Three to six bosons with a Coulomb-plus-linear potential in two dimensions: energy bounds

N bosons move in the two-dimensional continuum at zero total momentum, with H = Σpᵢ²/2m + Σv(rᵢⱼ) and
v(r) = r − 1/r.
Units are ħ = m = 1. Bound the ground-state energy E for N = 3 to 6.

Bounds are rounded outwards (lower ones down, upper ones up), with pair levels rounded down, and ⟨h⟩ and its terms up. Percentages come from the printed numbers, and those after ≤ are rounded up.

Pair bounds. E is at least the number of pairs times the lowest level of h = −a∇² + v. Dropping each pair's overall motion gives a = 1/(N − 1); the Hall–Post identity Σ(pᵢ − pⱼ)² = NΣpᵢ² − (Σpᵢ)² drops nothing and gives a = 2/N. From above, exp(−Σrᵢⱼ²/2Ns) gives each pair ⟨h⟩ = a/2s + √(π/2) √s − √(π/2)/√s. Percentages are gaps to the best upper bound, relative to the last trial state's ⟨T⟩, which is in the table of moments.

N = 3. With a = 0.5, E ≥ 3 × (−1.535) = −4.605 (38%); with a ≈ 0.6667, E ≥ 3 × (−0.903) = −2.709 (5.3%, 0.01 s). At s = 0.197, E ≤ 3 × (1.693 − 2.267) = −1.722; a function of Σrᵢⱼ² reaches −2.198.

N = 4. With a ≈ 0.3333, E ≥ 6 × (−2.68) = −16.08 (61%); with a = 0.5, E ≥ 6 × (−1.54) = −9.24 (9.2%, 0.01 s). At s = 0.126, E ≤ 6 × (1.985 − 3.085) = −6.600; a function of Σrᵢⱼ² reaches −7.432.

N = 5. With a = 0.25, E ≥ 10 × (−3.76) = −37.60 (76%); with a = 0.4, E ≥ 10 × (−2.12) = −21.20 (12%, 0.02 s). At s = 0.0863, E ≤ 10 × (2.318 − 3.898) = −15.800; a function of Σrᵢⱼ² reaches −17.074.

N = 6. With a = 0.2, E ≥ 15 × (−4.81) = −72.15 (87%); with a ≈ 0.3333, E ≥ 15 × (−2.68) = −40.20 (13%, <0.01 s). At s = 0.0626, E ≤ 15 × (2.663 − 4.695) = −30.480; a function of Σrᵢⱼ² reaches −32.312.

Upper bounds from sums of K Gaussians exp(−Σcᵢⱼrᵢⱼ²), symmetrized as needed:
system | K | E ≤ | gap to the best lower bound | time
N = 3 | 1 | −1.726 | 17% | 0.01 s
N = 3 | 4 | −2.393 | 5.5% | 0.09 s
N = 3 | 12 | −2.407 | 5.3% | 0.3 s
N = 3 | 32 | −2.407 | 5.3% | 1.7 s
N = 4 | 1 | −6.61 | 20% | 0.01 s
N = 4 | 4 | −7.99 | 9.4% | 0.3 s
N = 4 | 10 | −8.01 | 9.2% | 1.3 s
N = 4 | 24 | −8.02 | 9.2% | 7.6 s
N = 5 | 1 | −15.80 | 21% | 0.03 s
N = 5 | 2 | −18.04 | 12% | 0.5 s
N = 5 | 6 | −18.23 | 12% | 4.4 s
N = 5 | 14 | −18.25 | 12% | 26 s
N = 6 | 1 | −30.49 | 22% | 0.1 s
N = 6 | 2 | −34.04 | 14% | 8.7 s
N = 6 | 4 | −34.26 | 14% | 31 s
N = 6 | 7 | −34.31 | 13% | 92 s
Temple's inequality is not used, as it needs ⟨H²⟩, which for this potential and these states diverges.

Uncertified moments, in h's lowest level / in the last trial state:
N | ⟨T⟩ | rms r | R: probability of r < R
3 | 6.006 / 5.714 | 0.6583 / 0.6489 | 0.16: 0.104 / 0.092; 0.47: 0.493 / 0.478; 1.2: 0.941 / 0.949
4 | 14.48 / 13.31 | 0.5292 / 0.5162 | 0.12: 0.097 / 0.078; 0.38: 0.504 / 0.480; 1: 0.948 / 0.961
5 | 28.49 / 25.56 | 0.4413 / 0.4269 | 0.1: 0.099 / 0.076; 0.31: 0.497 / 0.467; 0.84: 0.949 / 0.965
6 | 49.52 / 43.67 | 0.3776 / 0.3629 | 0.085: 0.100 / 0.073; 0.26: 0.490 / 0.454; 0.72: 0.949 / 0.968
Dividing ⟨h⟩'s excess by h's even-parity gap bounds the chance that a pair is outside that level: (−0.8023 + 0.903)/3.091 ≤ 3.3% for N = 3, (−1.336 + 1.54)/3.32 ≤ 6.2% for N = 4, (−1.825 + 2.12)/3.59 ≤ 8.3% for N = 5 and (−2.287 + 2.68)/3.90 ≤ 11% for N = 6.

Results. For N = 3, −2.709 ≤ E ≤ −2.407. For N = 4, −9.24 ≤ E ≤ −8.02. For N = 5, −21.20 ≤ E ≤ −18.25. For N = 6, −40.20 ≤ E ≤ −34.31.